How strongly can an electron–hole liquid bind?

Electrons of charge −1 and mass 1 neutralize holes of charge 1 and mass 10, in three dimensions, with Coulomb forces, in Hartree units. Both are fermions, whose numbers of flavours (spins and valleys, electrons first) are (1, 1), (1, 8), (6, 8), (12, 2) or (12, 4). We bound e, the least energy per hole over all numbers of particles.

The ratios of lower to upper bounds come from the printed numbers, and are rounded up.

Freeze one species, and let the other, with ν flavours and density ρ, move among them. By the Lieb–Thirring inequality its kinetic energy is at least K∫ρ^(5/3), with K = 0.3(6π²/(1.456ν))^(2/3)/m, where the geometric mean mass m is 1 for electrons and 10 for holes. Each step is rounded to the safe side.

Baxter's inequality bounds the whole Coulomb energy by −pΣ1/Dᵢ, Dᵢ being a moving particle's distance to the nearest frozen one, and p = 3. Add and subtract μ for each moving particle. Minimizing over ρ, the well (p/r − μ)₊ around each frozen particle costs at most w/√μ, with w = (π²/2)(0.6/K)^(3/2)p³. So e ≥ −μ − w/√μ.

Flavours | (1, 1) | (1, 8) | (6, 8) | (12, 2) | (12, 4)
electrons move: K | 3.547 | 3.547 | 1.074 | 0.6769 | 0.6769
w | 9.270 | 9.270 | 55.64 | 111.2 | 111.2
best μ | 2.78 | 2.78 | 9.18 | 14.6 | 14.6
e ≥ | −8.34 | −8.34 | −27.6 | −43.8 | −43.8
holes move: K | 0.3547 | 0.08869 | 0.08869 | 0.2235 | 0.1408
w | 293.2 | 2345 | 2345 | 586.1 | 1173
best μ | 27.8 | 111 | 111 | 44.1 | 70.1
e ≥ | −83.5 | −334 | −334 | −133 | −211

Thomas–Fermi theory keeps the screening. By Teller's theorem its molecules lie above their separate atoms. For an atom of charge z, any screened potential zχ(br)/r with χ(0) = 1 gives E ≥ −1.6π(0.6/K)^(3/2)z^(5/2)I/√b − z²bJ/2, with I = ∫χ^(5/2)dy/√y and J = ∫χ′²dy. The best b turns that into −cz^(7/3)/K.

χ(y) | I, a Beta function | J | c ≤
(1 − y)⁵, cut at 1 | B(1/2, 27/2) = 0.4869 | 25/9 | 2.298
(1 − y)⁸, cut at 1 | B(1/2, 21) = 0.3891 | 64/15 | 2.283
(1 + y)^(−1) | B(1/2, 2) = 1.3333 | 1/3 | 2.219
(1 + y)^(−5/2) | B(1/2, 23/4) = 0.7554 | 25/24 | 2.221

By the Lieb–Oxford inequality, exchange and correlation gain at most 1.64∫ρ^(4/3). A share x of the kinetic energy caps that at 1.64²/(4xK) for each moving particle. So e ≥ −a/(1 − x) − s/x, which at best is −(√a + √s)², with the atoms' a = 2.219/K and s = 0.6724/K. Finally, split H = (T₁ + θV) + (T₂ + (1 − θ)V) to use both kinetic energies. Bounds −A and −B go with the coupling's square, so e ≥ −θ²A − (1 − θ)²B, or −AB/(A + B) at best.

Flavours | (1, 1) | (1, 8) | (6, 8) | (12, 2) | (12, 4)
electrons move: a | 0.6256 | 0.6256 | 2.067 | 3.279 | 3.279
s | 0.1896 | 0.1896 | 0.6261 | 0.9934 | 0.9934
e ≥ | −1.51 | −1.51 | −4.97 | −7.89 | −7.89
holes move: a | 6.256 | 25.02 | 25.02 | 9.929 | 15.76
s | 1.896 | 7.582 | 7.582 | 3.009 | 4.776
e ≥ | −15.1 | −60.2 | −60.2 | −23.9 | −37.9
electrons' θ, by Teller | 0.91 | 0.98 | 0.92 | 0.75 | 0.83
e ≥, both, by Baxter | −7.59 | −8.14 | −25.5 | −33.0 | −36.3
e ≥, both, by Teller | −1.38 | −1.48 | −4.60 | −5.94 | −6.54

From above, distant excitons with a spherical 1s orbital and the direction-averaged reduced mass 10/11 give e ≤ −0.4545. Fermi seas at hole density n give tn^(2/3) − un^(1/3), or −u²/(4t) at best.

Flavours | (1, 1) | (1, 8) | (6, 8) | (12, 2) | (12, 4)
t, kinetic | 5.014 | 4.672 | 1.495 | 1.157 | 1.051
u, exchange | 1.861 | 1.395 | 0.9773 | 1.145 | 0.9926
e ≤, seas | −0.172 | −0.104 | −0.159 | −0.283 | −0.234
best lower/best upper | 3.04 | 3.26 | 10.2 | 13.1 | 14.4

So the matter is stable, and its binding is known to within a factor that runs from 3.04 to 14.4.